Bounds on the magnetization curve of the spin-1/2 Heisenberg antiferromagnet on the pendant-spin rutile net, J = (1, 1, 1/2, 3/4)

Spins 1/2 sit on the infinite rutile net with one extra site hanging from every site. Its 3D cell has twelve sites (A1, A2, B1 to B4, C1, C2, D1 to D4), and B1(1,−1,0) is B1 shifted by (1,−1,0) cells. Each cell's 18 bonds form four symmetry classes:
class 1, J₁ = 1: A1–B3, A1–B4, A2–B1(1,−1,0), A2–B2 (making three-site paths)
class 2, J₂ = 1: A1–B1, A1–B1(0,0,−1), A1–B2, A1–B2(0,0,−1), A2–B3(0,−1,0), A2–B3(0,−1,1), A2–B4(1,0,0), A2–B4(1,0,1) (making one-dimensional strands)
class 3, J₃ = 1/2: A1–C1, A2–C2 (to the pendant sites, making dimers)
class 4, J₄ = 3/4: B1–D1, B2–D2, B3–D3, B4–D4 (to the pendant sites, making dimers)
H = Σ J Sᵢ·Sⱼ − h Σ Sᶻᵢ counts each bond once, with ħ = 1. Bound the ground-state energy per site e at every h ≥ 0, and the field h* at which all spins become polarized.

Decimal bounds and ranges are rounded outwards (lower ends down, upper ends up). Gaps and the trial energy's size come from the rounded bounds.

Let c₁, c₂, c₃, c₄ be the mean of ⟨S·S⟩ over each class, and m that of ⟨Sᶻ⟩, which by site letter is m = (1/6)m(A) + (1/3)m(B) + (1/6)m(C) + (1/3)m(D). Then e = (1/3)c₁ + (2/3)c₂ + (1/12)c₃ + (1/4)c₄ − hm. A piece with total spin T has Tᶻ ≤ T, so any rising line under its levels, plotted against T, is an operator inequality in Tᶻ. Averaged over the piece's symmetry copies, it holds for these means in any state. S₁, S₂, … are a piece's spins as listed, and a sum of spins shares its letter with its quantum number.

The bond A1–B3 has levels −3/4, 1/4 at T = 0, 1, so c₁ ≥ max[−3/4, m(A) + m(B) − 3/4].
The bond A1–B1 likewise gives c₂ ≥ max[−3/4, m(A) + m(B) − 3/4].
The bond A1–C1 likewise gives c₃ ≥ max[−3/4, m(A) + m(C) − 3/4].
The bond B1–D1 likewise gives c₄ ≥ max[−3/4, m(B) + m(D) − 3/4].
(a) On the six-arm star {A1, B1, B2, B3, B4, B1(0,0,−1), B2(0,0,−1)}, K = S₂+…+S₇ and T = S₁+K give S₁·K = (1/2)T(T+1) − (1/2)K(K+1) − 3/8. Its lowest level for each T is −1, −3/2, −2, 3/2 at T = 1/2, 3/2, 5/2, 7/2, and Tᶻ averages to m(A) + 6m(B). So
  2c₁ + 4c₂ ≥ max[−2, (7/2)m(A) + 21m(B) − 43/4].
(b) On the three-arm star {A1, B1, B3, B4}, K = S₂+S₃+S₄ and T = S₁+K give S₁·K = (1/2)T(T+1) − (1/2)K(K+1) − 3/8. Its lowest level for each T is −3/4, −5/4, 3/4 at T = 0, 1, 2, and Tᶻ averages to m(A) + 3m(B). So
  2c₁ + c₂ ≥ max[−5/4, 2m(A) + 6m(B) − 13/4].

Minimizing e under these, with c₁ ≤ 1/4, c₂ ≤ 1/4, c₃ ≤ 1/4, c₄ ≤ 1/4, |m(A)| ≤ 1/2, |m(B)| ≤ 1/2, |m(C)| ≤ 1/2 and |m(D)| ≤ 1/2, gives a broken line:
h | optimal c₁, c₂, c₃, c₄ | optimal m(A), m(B), m(C), m(D) | e ≥
0 to 1/2 | 1/4, −5/8, −3/4, −3/4 | −7/20, 19/40, 7/20, −19/40 | −7/12
1/2 to 3/4 | 1/4, −5/8, 1/4, −3/4 | 1/2, −3/8, 1/2, 3/8 | −1/2 − (1/6)h
3/4 to 1 | −1/3, −1/3, 1/4, −1/3 | 1/2, −1/12, 1/2, 1/2 | −19/48 − (11/36)h
1 to 3 | −1/3, −1/3, −3/16, 5/48 | 1/16, 17/48, 1/2, 1/2 | −31/96 − (109/288)h
3 to 109/20 | −3/14, −11/28, −9/28, 5/28 | −1/14, 3/7, 1/2, 1/2 | −53/168 − (8/21)h
above 109/20 | 1/4, 1/4, 1/4, 1/4 | 1/2, 1/2, 1/2, 1/2 | 1/3 − (1/2)h
As e is concave in h, and its slope is at least −1/2, only the corners need proof, each by a positive combination of the inequalities. For example:
  h = 0: e = (1/12)c₃ + (1/4)c₄ + (1/3)(c₁ + 2c₂) ≥ −1/16 − 3/16 − 1/3 = −7/12
  h = 1: e = (1/12)(−m(C)) + (1/12)(−m(D)) + (1/36)(c₁ − m(A) − m(B)) + (1/18)(c₂ − m(A) − m(B)) + (1/12)(c₃ − m(A) − m(C)) + (1/4)(c₄ − m(B) − m(D)) + (11/36)(c₁ + 2c₂) ≥ −1/24 − 1/24 − 1/48 − 1/24 − 1/16 − 3/16 − 11/36 = −101/144
  h = 109/20: e = (33/40)(−m(C)) + (47/30)(−m(D)) + (29/60)(c₂ − m(A) − m(B)) + (1/12)(c₃ − m(A) − m(C)) + (1/4)(c₄ − m(B) − m(D)) + (1/360)(4c₁ + 8c₂ − 7m(A) − 42m(B)) + (29/180)(2c₁ + c₂ − 2m(A) − 6m(B)) ≥ −33/80 − 47/60 − 29/80 − 1/16 − 3/16 − 43/720 − 377/720 = −287/120

Trial states give upper bounds. In the cone state the spins have azimuth 0° at A1, 0° at A2, 180° at B1, 180° at B2, 180° at B3, 180° at B4, 180° at C1, 180° at C2, 0° at D1, 0° at D2, 0° at D3, 0° at D4 in every cell, and one polar angle θ. So e ≤ −(1/3) sin²θ + (1/3) cos²θ − (1/2)h cos θ, which is least at cos θ = (3/8)h, up to 1.
State 1 has A1 and A2 down and the rest up: c₁ = −1/4, c₂ = −1/4, c₃ = −1/4, c₄ = 1/4 and m = 1/3, so e ≤ −5/24 − (1/3)h.
State 2 has all spins up: c₁ = 1/4, c₂ = 1/4, c₃ = 1/4, c₄ = 1/4 and m = 1/2, so e ≤ 1/3 − (1/2)h.

The pieces are added one at a time below. Gaps are relative to 0.333, the size of the trial energy at h = 0. The last column is what the inequalities allow once e is at most the trial energy, before that is rounded.
h | e ≥ from bonds | with (a) | with (b) | e ≤ | gap | m over its saturated value
0 | −1.000 | −0.584 | −0.584 | −0.333 (cone) | 75% | ≤ 0.74
1 | −1.084 | −0.702 | −0.702 | −0.541 (state 1) | 48% | ≤ 0.84
2 | −1.417 | −1.091 | −1.080 | −0.875 (state 1) | 62% | 0.40 to 0.88
3 | −1.750 | −1.480 | −1.459 | −1.208 (state 1) | 75% | 0.51 to 0.97
4 | −2.084 | −1.869 | −1.840 | −1.666 (state 2) | 52% | 0.64 to 1.00
5 | −2.417 | −2.257 | −2.221 | −2.166 (state 2) | 17% | 0.73 to 1.00

Above h = 109/20 the lower bound equals the polarized state's energy, so h* ≤ 109/20. The cone is lower than that state up to h = 8/3. Small tilts εu, with u = 2, 2, −1, −1, −1, −1, 0, 0, 0, 0, 0, 0 on A1, A2, B1, B2, B3, B4, C1, C2, D1, D2, D3, D4, do better. As Σ(uᵢ − uⱼ)² is 36, 72, 8 and 4 by class, they change a cell's energy by ε²/2 times hΣSᵢuᵢ² − ΣJSᵢSⱼ(uᵢ − uⱼ)² = 6h − 115/4, which is negative for h < 115/24. So 4.791 ≤ h* ≤ 5.450.